The P–O midpoint density in trans-HPOH⁺ from energy bounds alone

HPOH⁺ is a chain H–P–O–H′ with dihedral angle τ (0° is cis), with z pointing from P to O and H in the yz plane on the +y side. It has P–H = 1.44 Å, P–O = 1.58 Å, O–H′ = 0.98 Å, ∠HPO = 95°, ∠H′OP = 119° and τ = 180°. Ĥ is the Coulomb Hamiltonian of 8 electrons (16 more are frozen) in 8 orbitals: 8a′² 9a′² 2a″² 10a′² of Hartree–Fock (RHF) in cc-pVDZ, and the 4 virtual combinations closest to the STO-3G space. Its rounded integrals define a finite-basis problem, not the continuum one. Energies are in mEh, with totals counted from E(RHF) = −416.453 Eh. The Fock levels are 8a′ −938 (56% on O), 9a′ −892 (50% on O), 2a″ −833 (86% on O), 10a′ −696 (65% on P), 3a″ −194 (86% on P), 11a′ 83 (65% on P), 12a′ 155 (40% on P) and 13a′ 313 (47% on H′). Percentages are uncertified weights of orbitals on atoms and, below, of vectors in excitations i → a of the RHF determinant (only the largest are listed).

ψ is the lowest of 924 ¹A′ states (in Cs), and A is the P–O midpoint density, the density of all electrons halfway between those nuclei (in a₀⁻³). Operators are projected on these states. Enclose ⟨A⟩ in ψ from the concavity of the lowest energy of Ĥ + λA, using a sharp floor under the second level and these trial states, found anew at each λ in fixed orbitals: configuration interaction truncated by excitation rank. Bounds are rounded outwards. Widths are taken from the printed bounds; other table entries, intermediate steps and diagnostics use unrounded values.

As exceptions, the worked example's bounds on ⟨A⟩, its δ, each λ* and ratios quoted in the text come from the printed numbers. The Ritz bound U is rounded up, and Temple's L down.

Shell by shell, RHF gives 0.14675 (frozen electrons) + 2×0.00263 (8a′) + 2×0.02895 (9a′) + 2×0.00284 (10a′) ≈ 0.2156. A's spectrum lies between A₋ = 0.1467 and A₊ = 0.2437. With ψ as a trial state, the lowest ¹A′ level of Ĥ + λ(A − 0.216) obeys E₀(λ) ≤ E₀(0) + λ(⟨A⟩ − 0.216). So ⟨A⟩ is enclosed by a Ritz bound U ≥ E₀(0) and Temple's L = E − σ²/(β − E) ≤ E₀(±λ), where E and σ are a trial state's mean energy and spread. β is the second level (at λ = 0, 77% 2a″ → 3a″) rounded down, and is proved by an untimed Cholesky factorization after lifting the lowest state. λ is in mEh per a₀⁻³.

CISDT (299 functions) has U = −52.58. At λ = 2000, L = −63.094 − 56.969²/(239 + 63.094) ≈ −73.84, so ⟨A⟩ ≥ 0.216 + (−73.84 + 52.58)/2000 ≈ 0.205. At λ = −2000, L = −53.326 − 53.869²/(270 + 53.326) ≈ −62.31, so ⟨A⟩ ≤ 0.216 + (−52.58 + 62.31)/2000 ≈ 0.221.
λ | E | σ | β | L | ⟨A⟩
−10000 | −134.53 | 49.1 | 206 | −141.62 | ≤ 0.225
−5000 | −71.55 | 51.3 | 268 | −79.31 | ≤ 0.222
−2000 | −53.33 | 53.9 | 270 | −62.31 | ≤ 0.221
−1000 | −51.67 | 54.7 | 265 | −61.11 | ≤ 0.225
−500 | −51.79 | 55.1 | 263 | −61.43 | ≤ 0.234
0 | −52.59 | 55.4 | 259 | −62.46 | –
500 | −54.09 | 55.8 | 255 | −64.17 | ≥ 0.192
1000 | −56.32 | 56.2 | 250 | −66.63 | ≥ 0.201
2000 | −63.09 | 57.0 | 239 | −73.84 | ≥ 0.205
5000 | −103.51 | 61.3 | 186 | −116.49 | ≥ 0.203
10000 | −242.16 | 83.6 | −34 | −275.74 | ≥ 0.193

Summed over excited states, the uncertified curvature −E₀″(0) is χ = 2×0.00968²/313 (77% 2a″ → 3a″) + 2×0.00646²/605 (26% 10a′ → 13a′) + 2×0.0189²/710 (24% 8a′ → 11a′) + 2×0.00873²/754 (39% 8a′ → 12a′) + … ≈ 2.81×10⁻⁶. If the uncertainty δ = U − L(0) = 9.88 and χ stayed constant, ±λ would give a width of 2δ/λ + χλ, which is least, 0.015, at λ* = √(19.76/(2.81×10⁻⁶)) ≈ 2700. Of the actual 0.016, rounding aside, about 55% comes from the errors of L, 36% from curvature and the rest from the error of U. Upper bounds E cannot replace L: doing so at λ = ±20 would claim [0.213682, 0.213738], and miss the true 0.213653.

For each trial space, trying round λ in a range set by λ*, the excitation gap and A's spread, and with the width in units of 0.00193, the distance from RHF's 0.21558 to the uncertified true 0.21365:
trial | dimension | ms each | δ | λ* | best λ tried | lower | upper | width
RHF | 1 | <0.1 | 250 | 13000 | ±5000 | A₋ | A₊ | 50
CISD | 87 | 0.7 | 22 | 4000 | 2000, −5000 | 0.195 | 0.224 | 15
CISDT | 299 | 5 | 9.9 | 2700 | ±2000 | 0.205 | 0.221 | 8.3
CISDTQ | 625 | 34 | 0.67 | 690 | ±500 | 0.2114 | 0.2156 | 2.2
CISDTQ5 | 837 | 88 | 0.080 | 240 | ±200 | 0.2129 | 0.2144 | 0.78
CISDTQ56 | 913 | 110 | 0.0032 | 48 | ±50 | 0.21351 | 0.21379 | 0.15

From CISDT to CISDTQ56, δ shrinks 3100-fold and the width 57-fold. The RHF value, 0.215581, is first excluded by CISDTQ5, and CISDTQ56 proves that correlation in this space lowers ⟨A⟩ by 0.00179 to 0.00208 a₀⁻³. Of the uncertified shift, −0.00193, changes of occupation (chiefly 9a′ −0.021, 2a″ −0.039, 10a′ −0.033, 3a″ +0.055 and 11a′ +0.026) supply −0.00046. The other −0.00147 is off-diagonal, A_pq times the density matrix, with its largest terms from 9a′–13a′ (2×0.00683×(−0.0181) ≈ −0.00025), 10a′–12a′ (2×0.00417×(−0.0291) ≈ −0.00024) and 8a′–11a′ (2×0.00407×(−0.0234) ≈ −0.00019).

Varying P–O, with new orbitals but λ kept near its best value above, CISDTQ56 gives:
P–O | RHF value | β − U | δ | λ | lower | upper
1.40 Å | 0.3079 | 415 | 0.00052 | ±20 | 0.306836 | 0.306916
1.58 Å | 0.2156 | 313 | 0.0032 | ±50 | 0.21351 | 0.21379
1.80 Å | 0.1447 | 209 | 0.021 | ±100 | 0.14038 | 0.14126
2.10 Å | 0.0905 | 109 | 0.10 | ±200 | 0.0815 | 0.0836
2.50 Å | 0.0511 | 38 | 0.45 | ±200 | 0.0386 | 0.0440

So ⟨A⟩ falls at each step from 1.40 Å to 2.50 Å.